Bounds on the spin states of a ligand-bridged chain of three spin-1/2 ions

The cluster has five orbitals and seven electrons, with model parameters in eV:
- ions A, B and C: orbital d₁ at ε = −2; U = 5
- ligands L and M: orbital p at ε = −4; U = 4
Each atom has Σ εᵢnᵢ + U Σ nᵢ↑nᵢ↓. The hopping −t Σσ (c†ᵢσ cⱼσ + h.c.) has t = 1.2 for A(d₁)–L(p), B(d₁)–L(p), B(d₁)–M(p) and C(d₁)–M(p).

E(S) is this finite model's lowest energy with total spin S, measured from −14 eV, the rounded minimum without hopping. Which spin is lowest, and how much of the Hilbert space does a proof need?

Bounds are rounded outwards (lower ones down, upper ones up, after a tiny safety margin that can shift even round values). Differences and percentages come from the printed numbers.

Write n(s) for an atom with n electrons and spin s. The atomic multiplets used below are
- A, B and C: 0(0) at 0; 1(1/2) at −2; 2(0) at 1
- L and M: 0(0) at 0; 1(1/2) at −4; 2(0) at −4

Sort the states of spin S into classes by the multiplet on each atom, merging classes that differ by a symmetry of the bond pattern. If a state's parts have lengths xₖ, then ⟨H⟩ ≥ Σ fₖxₖ² − 2Σ τₖₗxₖxₗ, where fₖ is class k's atomic energy and τₖₗ, for l < k, is the norm of the hopping between two classes. So this comparison matrix's lowest eigenvalue bounds E(S) from below. The matrix has 16 classes for S = 1/2 and six classes for S = 3/2.

class | A L B M C | f | τ to earlier rows, S = 1/2 | τ to earlier rows, S = 3/2 | x² at the bound, S = 1/2 | true weight
1 | 1(1/2) 2(0) 1(1/2) 2(0) 1(1/2) | 0 | – | – | 0.556 | 0.587
2 | 1(1/2) 2(0) 2(0) 1(1/2) 1(1/2) | 3 | 1.70 to 1 | 1.70 to 1 | 0.144 | 0.141
3 | 2(0) 1(1/2) 1(1/2) 2(0) 1(1/2) | 3 | 1.70 to 1 | 1.70 to 1 | 0.190 | 0.183
4 | 2(0) 2(0) 1(1/2) 1(1/2) 1(1/2) | 3 | – | – | 0.014 | 0.009
5 | 1(1/2) 2(0) 2(0) 2(0) 0(0) | 5 | 1.70 to 2 | no such state | 0.010 | 0.009
6 | 2(0) 2(0) 0(0) 2(0) 1(1/2) | 5 | 1.70 to 3, 1.70 to 4 | no such state | 0.021 | 0.016
7 | 2(0) 2(0) 1(1/2) 2(0) 0(0) | 5 | 1.70 to 4 | no such state | 0.002 | 0.0007
8 | 2(0) 1(1/2) 1(1/2) 1(1/2) 2(0) | 6 | 1.70 to 3 | 1.70 to 3 | 0.014 | 0.013
9 | 2(0) 1(1/2) 2(0) 1(1/2) 1(1/2) | 6 | 1.20 to 2, 1.20 to 3, 1.20 to 4 | 1.20 to 2, 1.20 to 3, 1.20 to 4 | 0.027 | 0.024
10 | 2(0) 1(1/2) 2(0) 2(0) 0(0) | 8 | 1.20 to 5, 1.20 to 7, 1.70 to 9 | no such state | 0.002 | 0.001
11 | 2(0) 2(0) 0(0) 1(1/2) 2(0) | 8 | 1.20 to 6, 2.08 to 8 | no such state | 0.002 | 0.002
12 | 2(0) 2(0) 2(0) 1(1/2) 0(0) | 8 | 1.20 to 7 | no such state | 0.00005 | 0.00003
13 | 2(0) 0(0) 2(0) 2(0) 1(1/2) | 10 | 1.70 to 2, 1.70 to 3 | no such state | 0.015 | 0.012
14 | 2(0) 2(0) 1(1/2) 0(0) 2(0) | 10 | 1.70 to 4, 1.20 to 11 | no such state | 0.0007 | 0.0004
15 | 2(0) 2(0) 2(0) 0(0) 1(1/2) | 10 | 1.70 to 4, 1.20 to 12 | no such state | 0.0003 | 0.0002
16 | 2(0) 1(1/2) 2(0) 0(0) 2(0) | 13 | 2.08 to 8, 1.70 to 9, 1.20 to 13, 1.20 to 14 | no such state | 0.002 | 0.002

With their entries unrounded, the matrices' lowest eigenvalues are at least −1.855 and −1.485. Next, keep all states below a cut in f. Alone they give an upper bound. Keeping their coupling to the rest, whose own block is replaced by floors from its comparison matrix, gives a lower bound. For S = 1/2 the cuts keep 2, 20 and 32 of 40 states. The last row is a verified diagonalization, and the others took 0.1 s in all.

method | E(1/2) | E(3/2)
classes by charge alone | ≥ −1.855 | ≥ −1.485
classes by multiplet | ≥ −1.855 | ≥ −1.485
cut at 1 eV | [−1.855, 0.001] | [−1.485, 0.001]
cut at 6 eV | [−1.855, −1.420] | [−1.485, −1.330]
cut at 10 eV | [−1.771, −1.619] | [−1.485, −1.484]
all states | [−1.7703, −1.7702] | [−1.4842, −1.4841]

For S = 1/2 the multiplet bound misses the last row's upper end by 0.0848 eV, or 4.8% of |E(1/2)|, which measures the gain from hopping. Making the true state's couplings between classes all negative changes nothing, so the slack comes from its parts not attaining the norms and floors. The ground state is a doublet, and the quartet is 286.0 to 286.2 meV higher. Given its upper bound, the rows down to classes by charge alone already exclude the other spin shown.

With every hopping scaled, the bound by multiplet and a numerical eigenvector give these brackets.

factor | E(1/2) | E(3/2) | width/|E(1/2)|
0.25 | [−0.11987, −0.11919] | [−0.11716, −0.11715] | 0.57%
0.5 | [−0.4774, −0.4683] | [−0.44038, −0.44037] | 1.9%
1.5 | [−3.892, −3.668] | [−2.80285, −2.80284] | 6.1%
2 | [−6.269, −5.898] | [−4.24948, −4.24947] | 6.3%